Effective mass along ∇y from the ground state's density, in a base-centred orthorhombic lattice with space group Cmme

In the infinite continuum, H = −∇² + (∇²√ρ)/√ρ has ground state √ρ, where

ρ = 1 − 0.25 C₁ + 0.8 C₂
C₁ = cos z
C₂ = cos x sin y sin z

The coordinates are the phases of the reciprocal basis vectors, in which ∇² = ∂x² + 1.5∂y² + 0.5∂z². For small k along ∇y the lowest band is φ|k|². Bound φ = m/m*, which is also a mean-field condensate's superfluid fraction at this density.

Bounds are rounded outwards (lower ones down, upper ones up). Percentages come from the printed numbers.

For periodic u, the state √ρ exp(iκ(y + u)) has energy κ²J, where J = ⟨ρ|∇(y + u)|²⟩ is a mean over the cell. The best u is exact to order κ², so φ = min J/1.5. Subdividing the cell proves 0.16 ≤ ρ ≤ 1.84, so φ ≥ 0.16. By Cauchy–Schwarz, any conserved current also gives a lower bound. A uniform one gives φ ≥ 1/⟨1/ρ⟩ ≥ 0.85, and straight streamlines (Leggett) the mean of each line's harmonic mean, φ ≥ 0.90. At fixed y, ρ averages to 1, so no u(y) improves on φ ≤ 1.

Any u has a residual r = ∇·ρ∇(y + u), and correcting it would lower J by exactly ⟨r (−∇·ρ∇)⁻¹ r⟩. Replacing ρ there by its extremes puts the minimum between J − R/0.16 and J − R/1.84, where R = ⟨r (−∇²)⁻¹ r⟩. These six waves are needed, with −∇²f = tf:

wave | t | mean square
f₁ = cos x cos y sin z | 3 | 1/8
f₂ = cos x cos y sin 2z | 4.5 | 1/8
f₃ = sin 2y | 6 | 1/2
f₄ = sin 2y cos 2z | 8 | 1/4
f₅ = cos 2x sin 2y | 10 | 1/4
f₆ = cos 2x sin 2y cos 2z | 12 | 1/8

∇y·∇C₁ = 0 and ∇y·∇C₂ = 1.5 f₁. So u = 0 has r = 1.2 f₁ and R = 1.2²×(1/8)/3 ≈ 0.06000, giving 0.750 ≤ φ ≤ 0.979, which gains nothing from below. Next vary u in f₁.

−∇·(C₁∇f₁) = (7/4) f₂
−∇·(C₂∇f₁) = (3/8) f₃ − (1/2) f₄ + (5/8) f₅ − (3/4) f₆

With coefficient c₁, J = 1.5 − 0.3 c₁ + 0.375 c₁². Near its minimum, u = 0.4 f₁ has J ≈ 1.4400 and
r = 0.175 f₂ − 0.12 f₃ + 0.16 f₄ − 0.2 f₅ + 0.24 f₆.
Then R ≈ 0.00445 (its largest parts being 27% from f₃, 22% from f₅ and 19% from f₂), so 0.941 ≤ φ ≤ 0.959. The best u has the symmetry of ∇y·∇ρ, and all such waves up to a cutoff give:

symmetrized waves in u | J/1.5 ≤ | φ ≥ | φ ≤ | width/(1 − φ) | time
1 with t ≤ 3 | 0.961 | 0.941 | 0.959 | 41% | 5 ms
3 with t ≤ 6 | 0.959 | 0.947 | 0.958 | 25% | 0.7 ms
7 with t ≤ 10 | 0.9573 | 0.9525 | 0.9569 | 10% | 0.7 ms
18 with t ≤ 15 | 0.95640 | 0.95552 | 0.95632 | 1.8% | 0.8 ms
41 with t ≤ 27 | 0.95624 | 0.95600 | 0.95622 | 0.50% | 6 ms
94 with t ≤ 46.5 | 0.956186 | 0.956156 | 0.956184 | 0.064% | 2 ms
208 with t ≤ 79 | 0.9561783 | 0.9561761 | 0.9561781 | 0.0046% | 15 ms
460 with t ≤ 134.5 | 0.95617763 | 0.95617754 | 0.95617762 | 0.00018% | 23 ms

So 1.04583079 ≤ m*/m ≤ 1.04583089. Second order in ρ − 1 gives 1 − 0.06000/1.5, which is provably too high, by about 8.7% of 1 − φ. Along ∇x, φ lies in [0.9711, 0.9712], so that direction is lighter. Along ∇z, φ lies in [0.9526, 0.9527], so that direction is heavier.

Changing the modulation gives:

ρ | second order | certified φ
1 − 0.125 C₁ + 0.4 C₂ | 0.9900 | [0.9898, 0.9899]
1 + 0.8 C₂ | 0.9600 | [0.9569, 0.9570]
1 − 0.25 C₁ | 1 | 1